A particle on a graph of seven sites and eight bonds with one lead

A particle hops with amplitude −1 along the bonds 1–2, 1–3, 2–4, 3–4, 3–5, 4–5, 4–6, 4–7, and along semi-infinite chains: one at site 1. The graph's sites have energies ε, and the chains' sites 0. Is the bottom of the spectrum, E₀, a bound state below the band edge −2?
  (a) ε = (0, 0, 0, 0, 0, 0, 0)
  (b) ε = (3, 1, 2, 0, 1, 2, 1)
  (c) ε = (0, 1, 0, 0, 1, 1, 0)
  (d) ε = (0, 0, 0, 1, 1, 0, 1)

Bounds are rounded outwards (lower ones down, upper ones up). Percentages come from the rounded numbers as printed.

(a) No hopping is positive, so for any positive ψ, H minus the ratios Hψ/ψ is a sum of squares. The least ratio is therefore a lower bound, even if ψ is not normalizable. Let ψ change by a factor x with each step out along a chain, where the ratio is then −x − 1/x. With x = 3/7 and ψ = (16, 15, 21, 26, 17, 10, 10), Hψ on the graph is
  −15 − 21 − 48/7 = −300/7, −16 − 26 = −42, −16 − 26 − 17 = −59, −15 − 21 − 17 − 10 − 10 = −73, −21 − 26 = −47, −26, −26
The least ratio is −59/21 there and −58/21 outside, so E₀ ≥ −59/21 ≥ −2.8096.

For an upper bound, take x = 3/7 and ψ = (5, 5, 7, 9, 6, 3, 3). A chain at site i has the amplitudes ψᵢx, ψᵢx², …, which add ψᵢ²x²/(1 − x²) to the squared norm and −2ψᵢ²x/(1 − x²) to the energy. Over the chains Σψᵢ² = 25, so ⟨H⟩ = [−2(25 + 35 + 45 + 63 + 42 + 54 + 27 + 27) − 25·(21/20)]/[234 + 25·(9/40)] = −1766/639 ≤ −2.7636. As that is below −2, the particle binds.

Hence −2.8096 ≤ E₀ ≤ −2.7636, a gap of 6.0% of the trial state's binding energy (2.7636 − 2 = 0.7636). Numerically (uncertified) E₀ ≈ −2.7668, so the lower bound has 93% of the slack.

(b) With x = 1 and ψ = (3, 5, 6, 12, 6, 3, 4), Hψ is
  9 − 5 − 6 − 3 = −5, 5 − 3 − 12 = −10, 12 − 3 − 12 − 6 = −9, −5 − 6 − 6 − 3 − 4 = −24, 6 − 6 − 12 = −12, 6 − 12 = −6, 4 − 12 = −8
The least ratio is −2 there and −2 outside, so E₀ ≥ −2. So nothing binds below the band. Long waves on a chain approach −2, so E₀ = −2.

(c) With x = 1/2 and ψ = (18, 13, 24, 28, 15, 8, 11), Hψ is
  −13 − 24 − 9 = −46, 13 − 18 − 28 = −33, −18 − 28 − 15 = −61, −13 − 24 − 15 − 8 − 11 = −71, 15 − 24 − 28 = −37, 8 − 28 = −20, −28
The least ratio is −23/9 there and −5/2 outside, so E₀ ≥ −23/9 ≥ −2.5556.

For an upper bound, take x = 1/2 and ψ = (5, 4, 7, 8, 4, 2, 3). Over the chains Σψᵢ² = 25, so ⟨H⟩ = [−2(20 + 35 + 32 + 56 + 28 + 32 + 16 + 24) + 16 + 16 + 4 − 25·(4/3)]/[183 + 25·(1/3)] = −725/287 ≤ −2.5261. As that is below −2, the particle binds.

Hence −2.5556 ≤ E₀ ≤ −2.5261, a gap of 5.6% of the trial state's binding energy (2.5261 − 2 = 0.5261). Numerically E₀ ≈ −2.5316, so the lower bound has 81% of the slack.

(d) With x = 5/9 and ψ = (26, 21, 27, 24, 15, 10, 8), Hψ is
  −21 − 27 − 130/9 = −562/9, −26 − 24 = −50, −26 − 24 − 15 = −65, 24 − 21 − 27 − 15 − 10 − 8 = −57, 15 − 27 − 24 = −36, −24, 8 − 24 = −16
The least ratio is −65/27 there and −106/45 outside, so E₀ ≥ −65/27 ≥ −2.4075.

For an upper bound, take x = 1/2 and ψ = (8, 6, 8, 7, 4, 3, 2). Over the chains Σψᵢ² = 64, so ⟨H⟩ = [−2(48 + 64 + 42 + 56 + 32 + 28 + 21 + 14) + 49 + 16 + 4 − 64·(4/3)]/[242 + 64·(1/3)] = −1879/790 ≤ −2.3784. As that is below −2, the particle binds.

Hence −2.4075 ≤ E₀ ≤ −2.3784, a gap of 7.7% of the trial state's binding energy (2.3784 − 2 = 0.3784). Numerically E₀ ≈ −2.3834, so the lower bound has 83% of the slack.